20 strictly correlated electrons in a three-dimensional harmonic dot

In continuous three-dimensional space, 20 electrons have the angle-averaged density ρ of oscillator orbitals of unit length, with four internal states. By radial nodes and angular momentum, the occupations are 4 in (0, 0), 12 in (0, 1) and 4 in (0, 2). Pairs at distance d repel with w = exp(−d/5)/d. V is the least mean repulsion of any plan, a joint distribution of the 20 positions with density ρ.

Bounds on V are rounded outwards (lower ones down, upper ones up), and percentages come from the printed numbers unless stated otherwise.

A first bound uses only ∫r²ρ = 4·1.5 + 12·2.5 + 4·3.5 = 50. As Σ_{i<j} d² = 20Σ|r_i|² − |Σr_i|², the mean d² of the 190 pairs is at most (2/19)·50 ≈ 5.26, and since w is falling and convex in d², V is at least 190 times w at that d²: V ≥ 52.3.

Upper bounds. The mean number N(r) within r is 1, 2, … at r = 0.657, 0.818, 0.934, 1.03, 1.11, 1.19, 1.26, 1.33, 1.40, 1.47, 1.53, 1.60, 1.68, 1.75, 1.84, 1.93, 2.05, 2.19, 2.40. Cut ρ into 2000 thin shells of equal weight, deal them into 100 equally likely configurations, optimize each one's angles and rotate it at random. Placing electrons at N(r) = t, 1 + t, 2 + t, … for 0 < t < 1 gives V ≤ 68.357, the zigzag t, 2 − t, 2 + t, 4 − t, 4 + t, … gives 68.315, and annealing the deal gives 68.285 (38 s).

Lower bounds. Suppose w ≥ g = u(r) + u(r′) + Σ_{l≤L} K_l(r, r′) P_l(cos θ) at all radii and mutual angles θ, where each kernel K_l is positive semidefinite. Summed over all pairs and self-pairs, its term is a sum of squared multipole moments, which average at least those of ρ (zero for l > 0). So V ≥ 19∫ρu + ½∬ρρK₀ − ½Σ∫ρK_l(r, r). A semidefinite program finds g in 20 radial splines, and interval arithmetic checks it everywhere, lowering it slightly where needed. Gaps to the best plan are relative to its repulsion:
L | unknowns | V ≥ | gap | time | g at r = r′ = 1.5
0 | 210 | 39.462 | 42% | 6 s | 0.183
1 | 420 | 59.968 | 12% | 9 s | 0.307 + 0.194 cos θ
2 | 630 | 64.968 | 4.9% | 14 s | 0.350 + 0.263 cos θ + 0.096 P₂
3 | 840 | 67.397 | 1.3% | 15 s | 0.381 + 0.323 cos θ + 0.168 P₂ + 0.067 P₃
4 | 1050 | 68.033 | 0.37% | 15 s | 0.396 + 0.353 cos θ + 0.207 P₂ + 0.099 P₃ + 0.032 P₄
6 | 1470 | 68.191 | 0.14% | 21 s | 0.405 + 0.373 cos θ + 0.235 P₂ + 0.126 P₃ + 0.053 P₄ + 0.014 P₅
8 | 1890 | 68.192 | 0.14% | 30 s | 0.405 + 0.373 cos θ + 0.235 P₂ + 0.125 P₃ + 0.053 P₄ + 0.014 P₅
Terms of g under 0.0005 in size are left out.

So 68.192 ≤ V ≤ 68.285. What follows is uncertified. In the best plan, multipole fluctuations account for 3% of the unrounded gap (l = 1), 3% (l = 2), 6% (l = 3), 8% (l = 4) and 3% (l = 5). The rest is any other l, w − g on the plan's pairs, and discretization.

The bound's derivative approximates the Kantorovich potential v = δV/δρ; a trap −v would balance the repulsion. The last three columns are averages over the best plan, for an electron at r and for the count within r:
r | N(r) | ρ | v − v(2.8) | outward force | distance to nearest neighbour | count's variance
0.39 | 0.19 | 0.81 | 6.80 | 1.4 | 1.1 | 0.2
0.56 | 0.60 | 0.87 | 6.52 | 2.0 | 1.2 | 0.2
0.9 | 2.68 | 0.89 | 5.68 | 3.0 | 1.1 | 0.4
1.1 | 4.85 | 0.82 | 5.03 | 3.4 | 1.2 | 0.3
1.3 | 7.56 | 0.68 | 4.33 | 3.6 | 1.1 | 0.7
1.4 | 9.03 | 0.60 | 3.96 | 3.6 | 1.2 | 0.4
1.5 | 10.51 | 0.52 | 3.60 | 3.6 | 1.2 | 0.3
1.7 | 13.31 | 0.36 | 2.89 | 3.4 | 1.3 | 0.8
1.9 | 15.66 | 0.23 | 2.23 | 3.2 | 1.3 | 0.7
2.1 | 17.41 | 0.13 | 1.63 | 2.8 | 1.4 | 0.9
2.5 | 19.29 | 0.033 | 0.616 | 2.2 | 1.7 | 0.2
2.8 | 19.79 | 0.0094 | 0 | 1.8 | 1.9 | 0.2

How closely the rounded series for g follow w at r = r′ = 1.5:
θ | w | L = 1 | L = 2 | L = 4 | L = 8
15° | 2.361 | 0.494 | 0.690 | 1.025 | 1.121
30° | 1.103 | 0.475 | 0.638 | 0.864 | 0.914
45° | 0.692 | 0.444 | 0.560 | 0.667 | 0.679
60° | 0.494 | 0.404 | 0.470 | 0.494 | 0.493
75° | 0.380 | 0.357 | 0.380 | 0.375 | 0.377
90° | 0.308 | 0.307 | 0.302 | 0.305 | 0.307
105° | 0.261 | 0.257 | 0.244 | 0.261 | 0.260
120° | 0.229 | 0.210 | 0.207 | 0.228 | 0.227
150° | 0.193 | 0.139 | 0.182 | 0.188 | 0.193
180° | 0.183 | 0.113 | 0.183 | 0.183 | 0.181

Each program's dual is a relaxed pair distribution. In any plan 20 + 2⟨Σ_{i<j} P_l(cos θ)⟩ is a mean square, but these distributions need to keep it nonnegative only for l ≤ L:
l | L = 1 | L = 2 | L = 4 | L = 8 | plan
1 | 0.3 | 0.02 | 0.1 | 0.1 | 0.1
2 | −166 | 1.5 | 0.1 | 0.2 | 0.2
3 | 48 | −166 | 4 | 2.7 | 4
4 | 154 | 151 | 3 | 6 | 2.9
5 | −14 | 13 | −57 | 1.8 | 1.2
6 | −84 | 123 | 123 | 15 | 18